LiH³⁺ at a bond length of 5, 4pπ state: a lower bound for an excited state, by cutting at its nodes

An electron moves around two fixed nuclei on the z axis: A, of charge 3, at z = −2.5, and B, of charge 1, at z = 2.5. Its distances are a from A and b from B. In atomic units, without the constant Coulomb energy between A and B,
  H = −∇²/2 + V, with V = −3/a − 1/b.
Use the prolate spheroidal coordinates λ = (a + b)/5 and μ = (a − b)/5, and let p = λ² − μ², so that λ ≥ 1, −1 ≤ μ ≤ 1 and V = 4μ/(5p) − 8λ/(5p). The eigenfunctions with angular momentum 1 about the axis can be taken to be (x + iy) times a function of λ times a function of μ. E is the energy of the one with two nodes in λ and no nodes in μ, named here by its united-atom limit. Numerically, E ≈ −0.388790 (computed). The task is to prove E ≥ −0.389 without a basis set.

With the factor x + iy taken out, 12.5p(H + 0.389) acts as the sum of
  L = −(λ² − 1)∂²/∂λ² − 4λ∂/∂λ + 4.8625λ² − 20λ and
  M = −(1 − μ²)∂²/∂μ² + 4μ∂/∂μ + 10μ − 4.8625μ².
Let F be L's eigenvalue with two nodes, and G be M's with no nodes. If −0.389 is replaced by a higher energy, F + G falls, because p > 0, and it vanishes at E. So the claim is that F + G ≥ 0. Numerically F ≈ 5.6113 and G ≈ −5.5966, so the two lower bounds can afford to lose 0.0147 between them.

To bound an eigenvalue with n nodes, cut the range at any n points. Vanishing there is n conditions, so by the min–max principle the eigenvalue is at least the lowest of the pieces' own lowest eigenvalues, for functions that vanish at the cuts. Nothing is lost if the cuts are at the true nodes. By Barta's inequality, a piece's lowest eigenvalue is at least the infimum of w = Lφ/φ, or Mφ/φ, for any smooth φ that is positive inside it. Take φ to be exp(−S) times a factor that vanishes at the cuts, with separate coefficients in S on each piece. Each round works on one variable, and first tries moving its cuts, if any are free to move. If there are none, or that wins back too little of the loss, it adds a term instead. The terms to try are drawn at random from a short list, with some constants sized from the computed mean of λ on its outermost piece. They are judged by the total over the pieces, since moving the cuts can share out a gain. Optimized values are only computed. The losses come from the printed numbers, as does the final percentage, which is rounded up.

A hydrogen-like 4p orbital with this energy has its radial nodes at r ≈ 1.57 and 4.10. At that distance from the axis in the midplane, λ = √(1 + 0.16r²), so first cut at λ = 1.2 and 1.9. With only λ in S, some piece has no bound (computed), so include ln(λ) too.
On 1 ≤ λ ≤ 1.2, with φ = (1.2 − λ) exp(−αλ − β ln(λ)),
  w = −β(λ² − 1)/λ² + 4β + (4α − 20)λ + 4.8625λ² − 2β(λ² − 1)/(λ(1.2 − λ)) − 2α(λ² − 1)/(1.2 − λ) + 4λ/(1.2 − λ) − (β/λ + α)²(λ² − 1).
The best choice is α ≈ 7.65 and β ≈ −2.86, for which inf w ≈ 24.0.
On 1.2 ≤ λ ≤ 1.9, with φ = (1.9 − λ)(λ − 1.2) exp(−αλ − β ln(λ)),
  w = −β(λ² − 1)/λ² + 4β + (4α − 20)λ + 4.8625λ² + 2β(3.1 − 2λ)(λ² − 1)/(λ(1.9 − λ)(λ − 1.2)) − (2 + 12.4λ − 10λ²)/((1.9 − λ)(λ − 1.2)) + 2α(3.1 − 2λ)(λ² − 1)/((1.9 − λ)(λ − 1.2)) − (β/λ + α)²(λ² − 1).
The best choice is α ≈ −0.606 and β ≈ 5.56, for which inf w ≈ 6.3.
On λ ≥ 1.9, with φ = (λ − 1.9) exp(−αλ − β ln(λ)),
  w = −β(λ² − 1)/λ² + 4β + (4α − 20)λ + 4.8625λ² + 2β(λ² − 1)/(λ(λ − 1.9)) + 2α(λ² − 1)/(λ − 1.9) − 4λ/(λ − 1.9) − (β/λ + α)²(λ² − 1).
The best choice is α ≈ 2.18 and β ≈ −1.31, for which inf w ≈ −4.0.

μ needs no cut.
On −1 ≤ μ ≤ 1, with φ = exp(−αμ),
  w = −α²(1 − μ²) + (10 − 4α)μ − 4.8625μ².
The best choice is α ≈ 2.324, for which inf w ≈ −5.631.

Round 1. The bounds lose 9.6 on F and 0.034 on G, so work on F. The lowest piece is λ ≥ 1.9. A piece's level rises as it shrinks, so adjust the cuts numerically, towards equal bounds. Rounded, the new cuts are at λ = 1.399 and 2.407, and inf w on the pieces is 5.17, 5.16 and 5.18.

Round 2. The bounds lose 0.45 on F and 0.034 on G, so work on F. An attempt to move the cuts gains little. The piece whose bound is furthest below its own computed level is λ ≥ 2.407, where the best S is about 2.205λ − 2.12 ln(λ), for which w is 31.76, 6.54, 5.63, 10.68 and 21.80 at λ = 2.5, 2.9, 3.8, 5.9 and 10.1. Try another term in S:
  term | inf w on each piece
  1/(5 + λ) | 5.22, 5.17, 6.20
  1/λ | 5.22, 5.17, 6.22
  ln(1 + λ) | 5.22, 5.17, 6.20
  1/(1 + λ) | 5.22, 5.17, 6.15
  λ² | 5.23, 5.17, 5.18
On the unbounded piece, λ² or λ³ would send w to −∞, so neither is ever used there, and the last entry in such a row is just the old bound.
Keep 1/λ, which has the highest total, so that S = αλ + β ln(λ) + γ/λ.

Round 3. The bounds lose 0.44 on F and 0.034 on G, so work on F. The lowest piece is 1.399 ≤ λ ≤ 2.407. A piece's level rises as it shrinks, so adjust the cuts numerically, towards equal bounds. Rounded, the new cuts are at λ = 1.3918 and 2.3793, and inf w on the pieces is 5.580, 5.585 and 5.581.

Round 4. The bounds lose 0.031 on F and 0.034 on G, so work on G. The best S is about 2.324μ, for which w is −5.598, −5.618, −5.401, −5.033 and −4.493 at μ = −0.9, −0.5, 0, 0.4 and 0.8. Try another term in S:
  term | inf w
  μ⁶ | −5.6233
  1/(2 − μ) | −5.6062
  1/(2 + μ) | −5.6159
Keep 1/(2 − μ), so that S = αμ + β/(2 − μ).

Round 5. The bounds lose 0.031 on F and 0.0096 on G, so work on F. An attempt to move the cuts gains little. The piece whose bound is furthest below its own computed level is λ ≥ 2.3793, where the best S is about 1.96525λ + 0.57 ln(λ) + 6.4/λ, for which w is 7.594, 5.581, 5.605, 7.260 and 32.258 at λ = 2.5, 2.9, 3.7, 5.9 and 10.1. Try another term in S:
  term | inf w on each piece
  1/(1 + λ) | 5.5878, 5.5852, 5.6072
  1/(5 + λ) | 5.5868, 5.5853, 5.6407
  ln(1 + λ) | 5.5866, 5.5853, 5.6127
  ln(5 + λ) | 5.5869, 5.5852, 5.5977
Keep 1/(5 + λ), which has the highest total, so that S = αλ + β ln(λ) + γ/λ + δ/(5 + λ).

Round 6. The bounds lose 0.026 on F and 0.0096 on G, so work on F. The lowest piece is 1.3918 ≤ λ ≤ 2.3793. A piece's level rises as it shrinks, so adjust the cuts numerically, towards equal bounds. Rounded, the new cuts are at λ = 1.39141 and 2.37783, and inf w on the pieces is 5.6065, 5.6071 and 5.6067.

Round 7. The bounds lose 0.0048 on F and 0.0096 on G, so work on G. The best S is about 2.2733μ + 0.4126/(2 − μ), for which w is −5.5964, −5.6017, −5.5444, −5.4823 and −5.4905 at μ = −0.9, −0.5, 0, 0.4 and 0.8. Try another term in S:
  term | inf w
  ln(2 − μ) | −5.5968
  μ⁴ | −5.6021
  μ³ | −5.5999
Keep ln(2 − μ), so that S = αμ + β/(2 − μ) + γ ln(2 − μ).

The bounds are now about 5.6065 and −5.5968, whose sum is safely positive. So it is enough to prove F ≥ 5.6 and G ≥ −5.6. On each piece, try subsets of the terms, and keep the fewest that leave room for rounding. Round their coefficients one at a time, optimizing the rest again. With these rounded coefficients, each piece's inequality is one for a polynomial on an interval, and is proved by Bernstein subdivision:
  1 ≤ λ ≤ 1.39141: φ = (1.39141 − λ) exp(−S) with S = 7.306λ + 1.44 ln(λ) + 220/(5 + λ) gives w ≥ 5.6
  1.39141 ≤ λ ≤ 2.37783: φ = (2.37783 − λ)(λ − 1.39141) exp(−S) with S = 2.182λ − 0.41 ln(λ) − 0.14/λ gives w ≥ 5.6
  λ ≥ 2.37783: φ = (λ − 2.37783) exp(−S) with S = 1.413λ + 21.551 ln(λ) + 22.2/λ + 300/(5 + λ) gives w ≥ 5.6
  −1 ≤ μ ≤ 1: φ = exp(−S) with S = 2.197μ + 0.17/(2 − μ) − 0.3 ln(2 − μ) gives w ≥ −5.6
Hence F + G ≥ 0, and E ≥ −0.389, which is within 0.055% of the computed E.